Error bounds on the kinetic energy of Be₂⁺

Be₂⁺ has a bond of 2.22 Å along z. Ĥ is the Coulomb Hamiltonian of 3 electrons in all 26 cc-pVDZ orbitals outside a frozen core of 4 electrons, where Hartree–Fock (ROHF) fills 2σg² 2σu¹. Its rounded integrals define a finite-basis problem, not the continuum one. Energies are in mEh, with totals counted from E(ROHF) = −28.904 Eh. The lowest spin-averaged Fock levels are 2σg −632, 2σu −342, 3σg −180, 1πu −179, 1πg −81 and 3σu 11. Percentages are uncertified weights of vectors in excitations i → a of the ROHF determinant (only the largest are listed).

ψ is the lowest of 814 ²B₁u states (in D₂h), and A is the kinetic energy, ½Σp² over the 3 active electrons (in Eh). Operators are projected on these states. Enclose ⟨A⟩ in ψ from the means E, a and standard deviations σ, Δ of Ĥ, A in trial states φ: Ritz vectors in the Hartree–Fock determinant's Krylov spaces. A sharp floor under the second level may be used. Bounds are rounded outwards. Widths are taken from the printed bounds; other table entries, intermediate steps and diagnostics use unrounded values.

As an exception, ratios quoted in the text come from the printed numbers. Bounds on sin θ are rounded up, and the worst-case cos θ down.

The one-electron matrix of A has the rounded eigenvalues 0.127, 0.131, …, 1.173, 1.888. Filling the unrounded ones from either end with 2 up spins and 1 down spin gives A₋ = 0.38 ≤ A ≤ A₊ = 4.95. Shell by shell, ROHF gives 2×0.5698 (2σg) + 0.5977 (2σu) ≈ 1.737. The determinant's Δ² = 2×0.264² (2σg → 4σg) + 2×0.212² (2σg → 5σg) + 0.286² (2σu → 3σu) + 0.233² (2σu → 4σu) + 0.216² (2σu → 5σu) + 0.0858² (2σu → 6σu) + … ≈ 0.652², and its σ² = 212² is 9.2% 2σg² → 1πu², 9.1% 2σg → 3σg and 7.2% 2σg 2σu → 1πu 1πg. The second ²B₁u level (78% 2σg → 3σg), rounded down, is β = 150. A verified Cholesky factorization of Ĥ − β plus a rank-one term proves that only ψ lies below it (this step needs the whole matrix, and is not timed below).

Write ψ = φ cos θ + χ sin θ, with χ ⊥ φ. Any admixture of levels above β adds to the spread of φ's energy, so (Temple, Eckart) tan θ ≤ σ/(β − E), which for Krylov 2 is 110.9/(150 + 42.1): at worst, sin θ = 0.501 and cos θ = 0.8654. If B ⪰ 0 has mean b in φ, Cauchy–Schwarz gives ⟨B⟩ ≥ ⟨ψ|B|φ⟩²/b ≥ (b cos θ − Δ sin θ)²/b for a positive bracket (Weinhold). Here a = 1.759 and Δ = 0.6552. For B = A − 0.38 the bracket is 1.379×0.8654 − 0.6552×0.501 = 0.865, so ⟨A⟩ ≥ 0.38 + 0.865²/1.379 ≈ 0.92. For B = 4.95 − A the bracket is 3.191×0.8654 − 0.6552×0.501 = 2.433, so ⟨A⟩ ≤ 4.95 − 2.433²/3.191 ≈ 3.10.

The same steps for each trial state, with the milliseconds taken to find it, give:
φ | dimension | ms | E | σ | a | Δ | sin θ ≤ | lower | upper
ROHF | 1 | <0.1 | 0.0 | 212 | 1.737 | 0.652 | 0.816 | 0.42 | 4.41
Krylov 2 | 2 | 2 | −42.1 | 111 | 1.759 | 0.655 | 0.501 | 0.92 | 3.10
Krylov 4 | 4 | 4 | −57.1 | 34.4 | 1.770 | 0.643 | 0.164 | 1.53 | 2.06
Krylov 6 | 6 | 6 | −58.5 | 13.6 | 1.775 | 0.646 | 0.0653 | 1.68 | 1.88
Krylov 8 | 8 | 8 | −58.8 | 5.39 | 1.777 | 0.645 | 0.0259 | 1.743 | 1.813
Krylov 12 | 12 | 10 | −58.8 | 0.653 | 1.7775 | 0.645 | 0.00313 | 1.7734 | 1.7817
Krylov 16 | 16 | 14 | −58.8 | 0.0559 | 1.77738 | 0.645 | 0.000268 | 1.77702 | 1.77773

The ROHF value, 1.737288, is first excluded by Krylov 8, and Krylov 16 proves that correlation in this space raises ⟨A⟩ by 0.03973 to 0.04045 Eh. The width at Krylov 16 is 1.8% of 0.0401, the distance from ROHF's 1.7373 to the uncertified true 1.7774.

Diagonalization (uncertified) gives E₀ = −58.79 and ⟨A⟩ = 1.777380, and locates the slack. For some of the trial states, the table compares the bound on sin θ that an exact E₀ would allow with the true value, and then shows what the error χ is made of and how much it changes ⟨A⟩:
φ | E − E₀ | Eckart's √((E − E₀)/(β − E₀)) | true sin θ | χ | unsigned cosine of χ and (A − a)φ | linear term, sin 2θ ⟨χ, Aφ⟩ | ⟨A⟩ − a
Krylov 2 | 17 | 0.29 | 0.19 | 49% singles | 0.057 | 0.014 | 0.019
Krylov 4 | 1.7 | 0.091 | 0.072 | 75% singles | 0.078 | 0.0072 | 0.0070
Krylov 6 | 0.30 | 0.038 | 0.032 | 76% singles | 0.062 | 0.0026 | 0.0025
Krylov 8 | 0.034 | 0.013 | 0.0091 | 54% singles | 0.011 | 0.00013 | 0.00013
Krylov 12 | 0.00042 | 0.0015 | 0.00092 | 58% singles | 0.14 | −0.00016 | −0.00016

At Krylov 4, the bound on sin θ is 2.3 times the truth: it allows for an error only 209 above E₀, while the root-mean-square excitation is 477.

With Krylov 16's sin θ ≤ 0.000268, other observables are bounded too:
observable | range | ROHF | a | Δ | lower | upper
Be–Be midpoint density, the density of all electrons halfway between those nuclei (in a₀⁻³) | [0, 0.184] | 0.051 | 0.047468 | 0.0533 | 0.047438 | 0.047497
electron repulsion, Σ1/r_ij over pairs of the 3 active electrons (in Eh) | [0.34, 1.71] | 0.8906 | 0.78431 | 0.226 | 0.78418 | 0.78443

Varying Be–Be, with new orbitals, Krylov 16 gives:
Be–Be | β − E | σ | sin θ ≤ | range | a | Δ | lower | upper
1.90 Å | 225 | 0.0596 | 0.000265 | [0.38, 6.03] | 1.96973 | 0.664 | 1.96937 | 1.97009
2.22 Å | 209 | 0.0559 | 0.000268 | [0.38, 4.95] | 1.77738 | 0.645 | 1.77702 | 1.77773
2.60 Å | 195 | 0.0585 | 0.000300 | [0.39, 4.14] | 1.67325 | 0.675 | 1.67284 | 1.67366
3.00 Å | 179 | 0.0406 | 0.000227 | [0.39, 3.56] | 1.62946 | 0.693 | 1.62914 | 1.62978
3.60 Å | 144 | 0.109 | 0.000755 | [0.38, 3.18] | 1.6117 | 0.707 | 1.6105 | 1.6128

So ⟨A⟩ falls at each step from 1.90 Å to 3.60 Å.